²⁸Si in the d5/2–s1/2–d3/2 shell model with a surface delta force, spin 6

²⁸Si is modelled as six protons and six neutrons outside an inert ¹⁶O core, in the finite basis of the orbits 0d5/2, 1s1/2 and 0d3/2 at ε = 0, 0.9 and 5.1 MeV. They interact only through the surface delta force −4πA δ(Ω₁₂), with all radial integrals set to 1 and A = 0.7 MeV for pairs of isospin 0 and 1 MeV for isospin 1. Bound E, the lowest of the 9,900 levels with spin I = 6.

Bounds are rounded outwards (lower ones down, upper ones up). Gaps come from the printed numbers, and each set of other percentages is rounded to sum to 100%, counting any unlisted rest.

Diagonal elements of the interaction V, in MeV:
d5/2–d5/2, J = 0…5: −3.00, −1.14, −0.69, −0.64, −0.29, −1.00
d5/2–s1/2, J = 2, 3: −0.56, −1.40 (T = 0) and −1.20, 0 (T = 1)
d5/2–d3/2, J = 1…4: −2.52, −1.00, −0.52, −1.00 (T = 0) and 0, −0.34, 0, −1.14 (T = 1)
s1/2–s1/2, J = 0, 1: −1.00, −0.70
s1/2–d3/2, J = 1, 2: −1.40, −0.84 (T = 0) and 0, −0.80 (T = 1)
d3/2–d3/2, J = 0…3: −2.00, −0.84, −0.40, −0.84
Between J = 0 pairs in d5/2, s1/2, d3/2, V ≈ [−3.00, −1.73, −2.45; −1.73, −1.00, −1.41; −2.45, −1.41, −2.00].

Average over all determinants of protons (d5/2)⁶, neutrons (d5/2)⁶. Pair counts times means of the unrounded V, isospin 0 then 1, are 21·(−0.900) + 45·(−0.600) for d5/2–d5/2. With Σε = 0, this centroid, taken without regard to spin, is −45.90.

H is the sum over 66 pairs of V + (ε₁ + ε₂)/11, whose lowest eigenvalues, with their (J, T), are at least −5.692 (0, 1), −3.879 (1, 0), −3.145 (2, 1) and −2.285 (3, 0). So E ≥ 66·(−5.692) ≥ −375.68. By Yang's bound one pair state holds at most 12·14/(2·24) = 7/2 pairs, so filling the multiplets gives E ≥ (21/2)·(−5.692) + (21/2)·(−3.879) + 45·(−3.145) ≥ −242.03.

Minimizing ⟨H⟩ over two-body density matrices that obey necessary conditions gives a lower bound. Coupled to good angular momentum, the matrix has 63 entries, with ⟨I²⟩ = 42 (which fixes the spin only on average). D, Q and G require ⟨O†O⟩ ≥ 0 for O = aa, a†a† and a†a, and T1 and T2 require ⟨O†O + OO†⟩ ≥ 0 for a†a†a† and a†a†a, in blocks labelled by the rank and isospin of O. Where a row's optimum clearly violates a block not yet imposed, one is named.
conditions | blocks, largest size | E ≥ | gap | violated eigenvalue | time
D | 10, 5 | −241.53 | 4397% | G(1, 0): −5.8 | 20 ms
DQ | 20, 5 | −228.08 | 4088% | G(1, 0): −5.0 | 40 ms
DG | 22, 8 | −61.94 | 269% | Q(3, 0): −0.096 | 80 ms
DQG | 32, 8 | −61.78 | 265% | T2(3/2, 1/2): −0.22 | 90 ms
+T1 | 45, 22 | −60.06 | 226% | T2(3/2, 1/2): −0.16 | 0.2 s
+T2 | 60, 66 | −55.14 | 112% | – | 0.9 s
From above, diagonalization (24,210 states, 3 s) gives −50.25. So −55.14 ≤ E ≤ −50.25 MeV, with the lower bound from the +T2 row, whose own certificate isn't printed. Gaps to that upper bound are shares of 4.35 MeV, the trial state's gain below the centroid.

In the trial state, the DQG certificate's squares make up its gap of 11.53 MeV (G 95%, D 3%, Q 2%). Of its 12 G blocks, these matter most. Listed, from unrounded values, are the lowest eigenvalue at the DQ optimum, the MeV lost if the block is dropped, its squares' value in the trial state, and the main transitions in its leading square.
block | eigenvalue | loss | value | transitions
(1, 0) | −5.00 | 19 | 1.00 | 47% d3/2→d5/2, 24% d3/2→d3/2, 12% d5/2→d3/2
(0, 1) | −3.09 | 10 | 0.02 | 49% d5/2→d5/2, 40% d3/2→d3/2, 11% s1/2→s1/2
(1, 1) | −2.88 | 7.6 | 1.72 | 49% d3/2→d5/2, 26% d5/2→d5/2, 10% s1/2→s1/2
(2, 1) | −1.33 | 5.2 | 1.69 | 30% s1/2→d5/2, 27% d3/2→s1/2, 24% d3/2→d5/2
(3, 0) | −5.00 | 4.7 | 2.28 | 34% d5/2→d5/2, 27% d5/2→s1/2, 22% s1/2→d5/2
(2, 0) | −5.00 | 2.9 | 1.77 | 43% d3/2→d5/2, 18% d3/2→s1/2, 11% d5/2→s1/2
(3, 1) | −1.33 | 1.6 | 1.99 | 30% d5/2→d5/2, 26% d5/2→s1/2, 23% s1/2→d5/2
(4, 0) | −2.31 | 0.21 | 0.55 | 76% d3/2→d5/2, 23% d5/2→d3/2

The orbits' occupations (uncertified), and the number of pairs in the fullest J = 0 isotriplet:
optimum | d5/2 | s1/2 | d3/2 | pairs
DQ | 6.00 | 2.00 | 4.00 | 41.60
DQG | 7.31 | 2.55 | 2.13 | 4.01
+T1 | 7.79 | 2.37 | 1.84 | 3.62
+T2 | 8.02 | 2.66 | 1.32 | 2.55
diagonalization | 7.96 | 2.56 | 1.48 | 1.64

With ⟨H⟩ ≤ −50.25 added, the last rung proves that the lowest state has, on average, 5.83 to 10.23 nucleons in d5/2, 0.39 to 3.92 in s1/2 and 0.10 to 3.45 in d3/2. So d5/2 holds at least 1.77 fewer than the 12 of simple filling.